Sharing out the kinetic energy in He₂H₃⁶⁺ as a piece of the body-centred cubic lattice

Nuclei 1–5, of charges 2, 1, 2, 1, 1, are fixed at (0,1,0), (1,0,1), (1,2,1), (2,1,0) and (3,2,1), in units of 2/√3. An electron in ℝ³, at distances r₁, …, r₅ from them, has H = −½Δ − 2/r₁ − 1/r₂ − 2/r₃ − 1/r₄ − 1/r₅ in atomic units. How well do fragments of fewer than 5 nuclei bound its ground energy E from below?

Bounds are rounded outwards (lower ones down, upper ones up). Gaps, and the percentages of them closed, come from the printed bounds.

The point group is C₁, and no two sites are equivalent. The distances are
site | to 1 | to 2 | to 3 | to 4 | to 5
1 | 0 | 2 | 2 | 2.31 | 3.83
2 | 2 | 0 | 2.31 | 2 | 3.27
3 | 2 | 2.31 | 0 | 2 | 2.31
4 | 2.31 | 2 | 2 | 0 | 2
5 | 3.83 | 3.27 | 2.31 | 2 | 0

If H is an average of Hamiltonians with charges on fewer sites, E is at least the average of their ground energies, since H's ground state is a trial state for each of these fragments. Single atoms do best with charge 7 each and the weights 2/7, 1/7, 2/7, 1/7 and 1/7, which gives E ≥ −24.5. For more sites, a search with linear programs picks weights, and charges in steps of 0.5. Beyond pairs it skips some sets of sites, favouring the most spread out. Pairs are certified in spheroidal coordinates, larger fragments by Birman–Schwinger.

With nearest-neighbour pairs:
−½Δ − 3/r₁ − 4/r₂ (sites 2 apart) ≥ −9.51, weight 1/6
−½Δ − 3/r₁ − 4/r₃ (sites 2 apart) ≥ −9.51, weight 1/2
−½Δ − 4/r₂ − 3/r₄ (sites 2 apart) ≥ −9.51, weight 1/12
−½Δ − 3/r₄ − 4/r₅ (sites 2 apart) ≥ −9.51, weight 1/4
The charges add up: (1/6)(3) + (1/2)(3) = 2 on {1}; (1/6)(4) + (1/12)(4) = 1 on {2}; (1/2)(4) = 2 on {3}; (1/12)(3) + (1/4)(3) = 1 on {4}; (1/4)(4) = 1 on {5}. So E ≥ −(1/6)(9.51) − (1/2)(9.51) − (1/12)(9.51) − (1/4)(9.51) ≥ −9.51.

With all pairs:
−½Δ − 3.5/r₁ − 3.5/r₃ (sites 2 apart) ≥ −7.95, weight 1/7
−½Δ − 3.5/r₁ − 3.5/r₄ (sites 2.31 apart) ≥ −7.68, weight 1/7
−½Δ − 3.5/r₁ − 3.5/r₅ (sites 3.83 apart) ≥ −7.04, weight 2/7
−½Δ − 3.5/r₂ − 3.5/r₃ (sites 2.31 apart) ≥ −7.68, weight 2/7
−½Δ − 3.5/r₃ − 3.5/r₄ (sites 2 apart) ≥ −7.95, weight 1/7
The charges add up: (1/7)(3.5) + (1/7)(3.5) + (2/7)(3.5) = 2 on {1}; (2/7)(3.5) = 1 on {2}; (1/7)(3.5) + (2/7)(3.5) + (1/7)(3.5) = 2 on {3}; (1/7)(3.5) + (1/7)(3.5) = 1 on {4}; (2/7)(3.5) = 1 on {5}. So E ≥ −(1/7)(7.95) − (1/7)(7.68) − (2/7)(7.04) − (2/7)(7.68) − (1/7)(7.95) ≥ −7.58.

With triples:
−½Δ − 2.5/r₁ − 2.5/r₂ − 2.5/r₃ (sites 2, 2, 2.31 apart) ≥ −5.85, weight 13/35
−½Δ − 2.5/r₁ − 2.5/r₂ − 2.5/r₄ (sites 2, 2.31, 2 apart) ≥ −5.85, weight 1/35
−½Δ − 2/r₁ − 2/r₃ − 2/r₅ (sites 2, 3.83, 2.31 apart) ≥ −3.97, weight 2/7
−½Δ − 2.5/r₁ − 2.5/r₄ − 2.5/r₅ (sites 2.31, 3.83, 2 apart) ≥ −5.54, weight 6/35
−½Δ − 3.5/r₃ − 3.5/r₄ (sites 2 apart) ≥ −7.95, weight 1/7
The charges add up: (13/35)(2.5) + (1/35)(2.5) + (2/7)(2) + (6/35)(2.5) = 2 on {1}; (13/35)(2.5) + (1/35)(2.5) = 1 on {2}; (13/35)(2.5) + (2/7)(2) + (1/7)(3.5) = 2 on {3}; (1/35)(2.5) + (6/35)(2.5) + (1/7)(3.5) = 1 on {4}; (2/7)(2) + (6/35)(2.5) = 1 on {5}. So E ≥ −(13/35)(5.85) − (1/35)(5.85) − (2/7)(3.97) − (6/35)(5.54) − (1/7)(7.95) ≥ −5.56.

With quadruples:
−½Δ − 2/r₁ − 2/r₂ − 2/r₃ − 1.5/r₅ (sites 2, 2, 3.83, 2.31, 3.27, 2.31 apart) ≥ −4.81, weight 1/2
−½Δ − 2/r₁ − 2/r₃ − 2/r₄ − 0.5/r₅ (sites 2, 2.31, 3.83, 2, 2.31, 2 apart) ≥ −4.50, weight 1/2
The charges add up: (1/2)(2) + (1/2)(2) = 2 on {1}; (1/2)(2) = 1 on {2}; (1/2)(2) + (1/2)(2) = 2 on {3}; (1/2)(2) = 1 on {4}; (1/2)(1.5) + (1/2)(0.5) = 1 on {5}. So E ≥ −(1/2)(4.81) − (1/2)(4.50) ≥ −4.66.

All 5 nuclei together, with 8 Sturmian shells each, give −4.60 ≤ E ≤ −4.48 in 1.7 s. Gaps are measured from −4.48.
fragments | site sets tried | lower | gap/(−E) | previous gap closed | added time
atoms | 5 | −24.5 | 447% | – | –
nearest-neighbour pairs | 5 | −9.51 | 112% | 75% | 0.5 s
all pairs | 10 | −7.58 | 69% | 38% | 0.3 s
triples | 7 | −5.56 | 24% | 65% | 13 s
quadruples | 4 | −4.66 | 4.0% | 83% | 22 s
About 14% of the last gap is slack in the fragments' own floors, judging by uncertified energies.

By weight, the chosen pairs are 2.66 apart, against 2.40 over all 10 pairs. Searching again without one pair takes −7.58 to −9.14 for {1,3}, −7.70 for {2,3}, −7.69 for {1,5}, −7.66 for {1,4} and −7.63 for {3,4}. The pair bound lets each fragment choose its own state, with these uncertified moments:
state | ⟨−½Δ⟩ | ⟨1/r⟩ at 1 | ⟨1/r⟩ at 2 | ⟨1/r⟩ at 3 | ⟨1/r⟩ at 4 | ⟨1/r⟩ at 5
{1,3}, charges 3.5, 3.5 | 5.82 | 1.97 | – | 1.97 | – | –
{1,4}, charges 3.5, 3.5 | 5.97 | 1.95 | – | – | 1.95 | –
{1,5}, charges 3.5, 3.5 | 6.12 | 1.88 | – | – | – | 1.88
{2,3}, charges 3.5, 3.5 | 5.97 | – | 1.95 | 1.95 | – | –
{3,4}, charges 3.5, 3.5 | 5.82 | – | – | 1.97 | 1.97 | –
all 5 | 1.7 | 0.950 | 0.508 | 1.43 | 0.544 | 0.383
On average they pay 5.97 of kinetic energy for 13.6 of attraction, where the real state pays 1.7 for 6.2.

The nuclei repel by at least 8.426, so the −9.51 from nearest-neighbour pairs, unlike the atoms' bound, puts this geometry above −2, the energy of He⁺ and 4 distant bare nuclei.